Magnetization steps of spins 1/2 on a pair of 5-rings joined through a linking site

All 11 sites have spin s = 1/2. H = Σ J Sᵢ·Sⱼ over 12 bonds:
J = 1 on 1–2, 1–5, 1–11, 2–3, 3–4, 4–5, 6–7, 6–10, 6–11, 7–8, 8–9, 9–10
Bound the lowest energy E(S) of each total spin. With M the total Sᶻ, which M are provably the ground state's in H − hM?

Bounds on E(S) are rounded outwards (lower ones down, upper ones up), and the largest ε is rounded up. Gaps, steps and percentages come from the printed numbers.

The polarized state has E(11/2) = 12×0.25 = 3. A magnon Σ uᵢS⁻ᵢ lowers this by ε if εuᵢ = Σⱼ J sⱼ(uᵢ − uⱼ). Here Σⱼ J sⱼ is 1.5 on {1,6} and 1 on {2,3,4,5,7…11}, which leads to ε(ε − 1/2)(ε² − (5/2)ε + 5/4)²(ε² − (7/2)ε + 11/4)(ε³ − 3ε² + 2ε − 1/8) = 0. The largest ε is the top root of ε² − (7/2)ε + 11/4, just under 2.3091. Magnons are bosons whose hard cores and SᶻSᶻ repulsion (J > 0) only raise the energy, so E(11/2 − k) ≥ 3 − 2.3091k, and ε is the saturation field.

For S = 3/2, split H − (4/7)M into solvable pieces, whose minima add up to a lower bound. S(A) sums the spins on the sites A, and a ⊗ b → c gives the sizes of two spins and of their sum. M′ is a piece's own M:
  (1/7) S₁·S₂ − (1/7)M′ is least at 1/2 ⊗ 1/2 → 0: (1/7)×(−3/4) − (1/7)×0 = −3/28; likewise S₁·S₅, S₆·S₇ and S₆·S₁₀
  (2/7) S₁·S₁₁ − (2/7)M′ is least at 1/2 ⊗ 1/2 → 0: (2/7)×(−3/4) − (2/7)×0 = −3/14; likewise S₆·S₁₁
  (3/7) S₂·S₃ − (3/7)M′ is least at 1/2 ⊗ 1/2 → 0: (3/7)×(−3/4) − (3/7)×0 = −9/28; likewise S₄·S₅, S₇·S₈ and S₉·S₁₀
  (1/7) S₃·S₄ − (1/7)M′ is least at 1/2 ⊗ 1/2 → 0: (1/7)×(−3/4) − (1/7)×0 = −3/28; likewise S₈·S₉
  (5/7) S₁·S(2,5,11) is least at 1/2 ⊗ 3/2 → 1: (5/7)×(−5/4) = −25/28; likewise S₆·S(7,10,11)
  (1/7) S₂·S(1,3) is least at 1/2 ⊗ 1 → 1/2: (1/7)×(−1) = −1/7; likewise S₅·S(1,4), S₇·S(6,8) and S₁₀·S(6,9)
  (3/7) S₃·S(2,4) is least at 1/2 ⊗ 1 → 1/2: (3/7)×(−1) = −3/7; likewise S₄·S(3,5), S₈·S(7,9) and S₉·S(8,10)
Bonds in several pieces get their full J: 5/7 + 2×1/7 = 1 on 1–2; 5/7 + 2/7 = 1 on 1–11; 2×3/7 + 1/7 = 1 on 2–3, 3–4 (and bonds equivalent by symmetry). The pieces' fields total 2/7 + 2×1/7 = 4/7 on 1, 6; 3/7 + 1/7 = 4/7 on 2, 3, 4, 5, 7, 8, 9, 10; 2×2/7 = 4/7 on 11. The sum is −4×3/28 − 2×3/14 − 4×9/28 − 2×3/28 − 2×25/28 − 4×1/7 − 4×3/7 = −45/7, so at M = S, E(S) ≥ −45/7 + (4/7)S.

A moment bound minimizes ⟨H⟩ requiring only ⟨O†O⟩ ≥ 0 for spin polynomials O of a given degree (at degree 3, scalars and vectors on connected sites), and that S² acts as S(S+1) in the moments used. From degree 2 it also uses two facts about a sector's lowest state: ⟨[H, Sᵢ·Sⱼ×Sₖ]⟩ = 0, and ⟨[O, [H, O]]⟩ ≥ 0 for O = Σ c Sᵢ·Sⱼ. At S = 3/2 the sizes are 15 (<0.1 s), 188 (0.2 s) and 299 (0.3 s) moments. Certified bounds on E(S), with the pieces retuned for each S:
S | multiplets | magnons ≥ | pieces ≥ | degree 1 ≥ | degree 2 ≥ | degree 3 ≥ | trial ≤
9/2 | 10 | 0.690 | 0.555 | −3.437 | 0.690 | 0.690 | 0.691
7/2 | 44 | −1.619 | −1.889 | −5.072 | −1.337 | −1.304 | −1.296
5/2 | 110 | −3.928 | −3.889 | −6.344 | −2.970 | −2.864 | −2.767
3/2 | 165 | −6.237 | −5.572 | −7.235 | −4.232 | −4.215 | −4.212
1/2 | 132 | −8.546 | −5.750 | −7.568 | −4.631 | −4.591 | −4.590

Relative to the spectrum's width, about 3 + 4.59 = 7.59, the worst gaps to the trial energies are 52% for magnons (at S = 1/2), 18% for pieces (at S = 3/2), 54% for degree 1 (at S = 9/2), 2.7% for degree 2 (at S = 5/2) and 1.3% for degree 3 (at S = 5/2).

M = S is lowest wherever its trial energy − hS is below the lower bound − hS′ of every other spin S′. That proves these steps below saturation:
  M = 1/2 between h = 0 and −4.215 + 4.59 = 0.375
  M = 3/2 between h = −4.212 + 4.591 = 0.379 and −2.864 + 4.212 = 1.348
  M = 5/2 between h = −2.767 + 4.215 = 1.448 and −1.304 + 2.767 = 1.463
  M = 7/2 between h = −1.296 + 2.864 = 1.568 and 0.69 + 1.296 = 1.986
  M = 9/2 between h = 0.691 + 1.304 = 1.995 and 3 − 0.691 = 2.309
The widest of these, at 3/11 of the full M, spans 42% of the saturation field.